Free energy of the two-species Widom–Rowlinson gas on the square lattice

The infinite square lattice has a site at each integer (x,y). Bonds join sites that differ by (1,0) or (0,1). Each site is empty (0, with n = 0) or holds a particle a or b (n = 1). cᵢⱼ is 1 for two particles of different species and otherwise 0. The Boltzmann weight has a factor (1 − cᵢⱼ) for each bond and 4^nᵢ for each site. Bound κ = lim Z^(1/N), where Z sums these weights on a rectangle of N sites with free boundaries. The free energy per site is −kT ln κ.

Bounds are rounded outwards (lower ones down, upper ones up), and the gaps between them come from the printed numbers.

Let λₙ and μₙ be the growth factors of Z per row on an open strip and on a cylinder, with rows of n sites. Building Z column by column instead uses a matrix S that is symmetric, because the weights are mirror symmetric. Rayleigh's principle for S, with half of a strip as trial vector, gives κ^(n−m) ≥ λₙ/λₘ for odd m < n, and tr Sⁿ gives κⁿ ≤ μₙ for even n (Calkin–Wilf).

Each growth factor is the top eigenvalue of a transfer matrix T. Rows equivalent under spatial symmetry or exchanging a with b form one class. Entry (i, j) sums the weights of all rows of class j that can follow one of class i. Rows that are forbidden, or that nothing can follow, are left out.

Strip of 1, on 0, a: T = [1 8; 1 4], so λ₁ = (5 + √41)/2 ≈ 5.7016.
Strip of 2, on 00, 0a, aa: T = [1 16 32; 1 12 16; 1 8 16] has the characteristic factor x³ − 29x² + 44x + 64, so λ₂ ≈ 27.303. Closing it changes nothing, so μ₂ = λ₂.
Strip of 3, on 000, 00a, 0a0, 0aa, a0a, a0b, aaa: T = [1 16 8 64 32 32 128; 1 12 8 48 16 16 64; 1 16 4 32 32 32 64; 1 12 4 32 16 16 64; 1 8 8 32 16 0 64; 1 8 8 32 0 16 0; 1 8 4 32 16 0 64] maps (38, 23, 24, 20, 19, 9, 18) to (5078, 3066, 3190, 2650, 2510, 1198, 2414), so 2510/19 ≤ λ₃ ≤ 2414/18. Numerically, λ₃ ≈ 133.28.
Cylinder of 3, on 000, 00a, 0aa, aaa: T = [1 24 96 128; 1 20 64 64; 1 16 48 64; 1 12 48 64] maps (48, 29, 25, 24) to (6216, 3764, 3248, 3132), so 6216/48 ≤ μ₃ ≤ 3132/24. Numerically, μ₃ ≈ 130.17.
Cylinder of 4, on 0000, 000a, 00aa, 0a0a, 0a0b, 0aaa, aaaa: T = [1 32 128 64 64 512 512; 1 28 96 48 48 320 256; 1 24 80 32 32 256 256; 1 24 64 48 32 256 256; 1 24 64 32 48 128 0; 1 20 64 32 16 256 256; 1 16 64 32 0 256 256] maps (36, 22, 19, 19, 8, 18, 18) to (23332, 14140, 12164, 12164, 5076, 11644, 11428), so 5076/8 ≤ μ₄ ≤ 23332/36. Numerically, μ₄ ≈ 640.85.

Each eigenvalue lies between a Rayleigh quotient and the largest ratio (Tv)ᵢ/vᵢ of a positive vector (Collatz–Wielandt), and what follows uses those enclosures unrounded, or the exact values. The table takes the best m, and gives the least gap so far in ln κ over the estimated entropy, Δ ≈ 0.51 per site.
n | m | κ ≥ | κ ≤ | gap/Δ | time
2 | 1 | 4.7886 | 5.2252 | 17% | <0.01 s
3 | 1 | 4.8348 | – | 15% | <0.01 s
4 | 3 | 4.9269 | 5.0315 | 4.1% | <0.01 s
5 | 3 | 4.9419 | – | 3.5% | <0.01 s
6 | 5 | 4.9761 | 5.0122 | 1.4% | 0.01 s
7 | 5 | 4.9822 | – | 1.2% | <0.01 s
8 | 7 | 4.9959 | 5.0088 | 0.51% | 0.09 s
9 | 7 | 4.9983 | – | 0.41% | 0.07 s
10 | 9 | 5.0034 | 5.0080 | 0.18% | 1 s
11 | 9 | 5.0043 | – | 0.14% | 0.7 s
12 | 11 | 5.00620 | 5.00777 | 0.061% | 9 s

The trial vector may also weight the states 0, a, b along each side of the strip: (3, 1, 3) lifts λ₂/λ₁ from 4.7886 to 5.0058, and (1, 1, 0) lifts √(λ₅/λ₃) from 4.94190 to 5.00754.

Altogether 5.00754 ≤ κ ≤ 5.00777, so 1.610944 ≤ ln κ ≤ 1.610991. With all weights raised to the powers 1 ∓ 0.05, μ₁₂ gives κ ≤ 4.74142 and κ ≤ 5.29359. As ln κ is convex in that power, chords to κ ≥ 5.00754 bound its slope, the mean log weight per site: 1.092 ≤ ⟨ln w⟩ ≤ 1.112. So the entropy has 0.498 ≤ ln κ − ⟨ln w⟩ ≤ 0.519.